The mixture A₄B₂C in a one-dimensional trap, with contact forces

Four bosons A of mass 3, two bosons B of mass 3 and one particle C of mass 1 move in ℝ, each with p²/2m + ½mx² (ħ = ω = 1). A pair at distance r has V = 0.25δ(r) for AA, V = −0.25δ(r) for AB, V = δ(r) for AC, V = −0.25δ(r) for BB and V = −0.5δ(r) for BC. E is the ground-state energy.

Bounds, including those on the pairs' levels, are rounded outwards (lower ones down, upper ones up). The gap and percentages come from the printed numbers.

The total mass is 12 + 6 + 1 = 19. Post's identity makes H − 1/2 a sum of pair terms ½wp² + ½kr² + V, with k = mm′/19 and w = (m + m′)²/(19mm′). For gδ(r) the lowest level is η√(wk), where 2Γ(¾ − η/2)/Γ(¼ − η/2) = −γ and γ = g/(w³k)^¼.
pair | number | k | w | √(wk) | γ | η | level ≥
AA | 6 | 9/19 | 4/19 | 0.3158 | 0.9696 | 0.8846 | 0.2793
AB | 8 | 9/19 | 4/19 | 0.3158 | −0.9696 | −0.3070 | −0.0970
AC | 4 | 3/19 | 16/57 | 0.21053 | 4.1136 | 1.25892 | 0.2650
BB | 1 | 9/19 | 4/19 | 0.3158 | −0.9696 | −0.3070 | −0.0970
BC | 2 | 3/19 | 16/57 | 0.2105 | −2.05681 | −2.0604 | −0.4338
So E ≥ 0.5 + 6 × 0.2793 − 8 × 0.0970 + 4 × 0.2650 − 0.0970 − 2 × 0.4338 = 1.4952.

The internal kinetic energy of A₄ and B₂ can be reshared, since any normalized mix of pᵢ − P/N, pⱼ − P′/N′ and two species' relative momentum is conjugate to r, with P and P′ their total momenta. A share s from N bosons of total mass M gives like pairs w = 4s/M, and n unlike pairs √w = Σ√(s(N − 1)²/Mn) + √((M + M′)²/19MM′n). A gives 0.325 (was 12/19) to AA, 0.609 (was 6/19) to AB and 0.066 (was 1/19) to AC; B gives 0.437 (was 12/19) to AB, 0.311 (was 6/19) to BB and 0.252 (was 1/19) to BC (70 ms to optimize).
pair | w, rounded down | √(wk) | γ | η | level ≥
AA | 0.325 × 1/3 ≥ 0.10833 | 0.2265 | 1.5959 | 1.0212 | 0.2313
AB | [√(0.609 × 3/32) + √(0.437 × 1/48) + √(9/304)]² ≥ 0.25646 | 0.3485 | −0.8362 | −0.1598 | −0.0557
AC | [√(0.066 × 3/16) + √(169/912)]² ≥ 0.29345 | 0.2153 | 3.979 | 1.2521 | 0.2695
BB | 0.311 × 2/3 ≥ 0.20733 | 0.3134 | −0.98078 | −0.3199 | −0.1003
BC | [√(0.252 × 1/12) + √(49/228)]² ≥ 0.37027 | 0.2418 | −1.67105 | −1.3183 | −0.3188
Now E ≥ 0.5 + 6 × 0.2313 − 8 × 0.0557 + 4 × 0.2695 − 0.1003 − 2 × 0.3188 = 1.7823.

From above take exp(−½Σar²), with a = 0.29 for AA, 0.75 for AB, 0.0055 for AC, 0.87 for BB and 0.21 for BC. A pair has ⟨r²⟩ = (1/2)R and ⟨δ⟩ = 1/√(πR), where R is its resistance in a network of conductances a. Modes within A have stiffness 4 × 0.29 + 2 × 0.75 + 1 × 0.0055 = 2.6655 and within B have stiffness 4 × 0.75 + 2 × 0.87 + 1 × 0.21 = 4.95. Energies are rounded up.
pair | R | (1/4)a(1/m + 1/m′) | (1/4)kR | ⟨V⟩ | all such pairs
AA | 2/2.6655 ≈ 0.7503 | 0.0484 | 0.0889 | 0.1629 | 1.8012
AB | (3/4)/2.6655 + (1/2)/4.95 + 1/6.021 ≈ 0.5485 | 0.1250 | 0.0650 | −0.1904 | −0.0032
AC | (3/4)/2.6655 + 1/0.4145 ≈ 2.694 | 0.0019 | 0.1064 | 0.3438 | 1.8084
BB | 2/4.95 ≈ 0.40404 | 0.1450 | 0.0479 | −0.2218 | −0.0289
BC | (1/2)/4.95 + 1/0.4419 ≈ 2.364 | 0.0700 | 0.0934 | −0.1834 | −0.0400
With the centre of mass, E ≤ 4.0375.

So 1.7823 ≤ E ≤ 4.0375. The gap 2.2552 is 51% of the trial state's Σ|⟨V⟩| = 4.46, and resharing closed 11% of Post's. Gaussians of the unrounded widths overshoot the reshared levels by totals of 0.3396 for AA, 0.3776 for AB, 0.8317 for AC, 0.0547 for BB and 0.5359 for BC, leaving 0.1157 for the trial state's extra kinetic energy and rounding. Whether E is above the free 3.5 stays open.

Changing only AB gives:
V for AB | A's share to AB | Post | reshared | upper
0.25δ(r) | 0.3 | 4.505 | 4.754 | 6.639
−0.125δ(r) | 0.45 | 2.695 | 2.901 | 4.765
−0.5δ(r) | 0.805 | −2.326 | −1.129 | 2.358